Is the ground state in a magnetic field rotationally symmetric?

(a) A particle in the plane has H = −∇² − BL + B²r²/4 + v, with L its angular momentum, B = 2 and v = r² − 4r. Let E(m) be its lowest energy with L = m. Without a field the ground state has m = 0. Prove or refute that it still has.
(b) As in (a), with B = 10.

Bounds are rounded outwards (lower ones down, upper ones up). Differences and percentages come from the rounded numbers as printed.

(a) For ψ = rᵐe^(imθ)f(r) with m ≥ 0, f is a radial function in 2m + 2 dimensions with V = v + B²r²/4 − mB, and E(−m) = E(m) + 2mB.

For m = 3, V = 2r² − 4r − 6. The state f = e^(−a²r²/2) has ⟨rⁿ⁺²⟩/⟨rⁿ⟩ = (n + 8)/(2a²) and ⟨r⟩ = 35√π/(32a), and kinetic energy 4a². So ⟨H⟩ = 4a² + 8/a² − 35√π/(8a) − 6, which has a minimum near a = 1.01, and a = 1 gives E(3) ≤ 4 + 8 − 35√π/8 − 6 = 6 − 35√π/8 < −1.75.

For m = 0, V = 2r² − 4r. For real W(r), integrating ‖ψ′ + Wψ‖² by parts gives H = A†A + U, with A = d/dr + W and U = V + div W − W², where div W = W′ + W/r (it is enough to treat ψ that vanish near r = 0). As A†A ≥ 0, E(0) ≥ inf U, and a number lies under U if the difference can be written with no negative term. With W = ar, U = (2 − a²)r² − 4r + 2a, and inf U is largest near a = 0.636. For W = r/2,
  div W = 1 and W² = r²/4
  U = 7r²/4 − 4r + 1
  U + 9/7 = 7r²/4 − 4r + 16/7 = (7/4)(r − 8/7)² ≥ 0
so E(0) ≥ −9/7 > −1.29.

So the claim is false. Uncertified, the levels for m = 0 to 5 are −0.731, −1.388, −1.670, −1.767, −1.749 and −1.650. The proved E(0) − E(3) ≥ −1.29 + 1.75 = 0.46 is 44% of the numerical difference.

(b) For m = 5, V = 26r² − 4r − 50. The state f = e^(−a²r²/2) has ⟨rⁿ⁺²⟩/⟨rⁿ⟩ = (n + 12)/(2a²) and ⟨r⟩ = 693√π/(512a), and kinetic energy 6a². So ⟨H⟩ = 6a² + 156/a² − 693√π/(128a) − 50, which has a minimum near a = 2.22, and a = 9/4 gives E(5) ≤ 243/8 + 832/27 − 77√π/32 − 50 < 6.93.

For m = 0, V = 26r² − 4r. With W = ar, U = (26 − a²)r² − 4r + 2a, and inf U is largest near a = 4.66. For W = 9r/2,
  div W = 9 and W² = 81r²/4
  U = 23r²/4 − 4r + 9
  U − 191/23 = 23r²/4 − 4r + 16/23 = (23/4)(r − 8/23)² ≥ 0
so E(0) ≥ 191/23 > 8.30.

So the claim is false. Uncertified, the levels for m = 0 to 5 are 8.595, 8.005, 7.614, 7.321, 7.089 and 6.901. The proved E(0) − E(5) ≥ 8.3 − 6.93 = 1.37 is 81% of the numerical difference.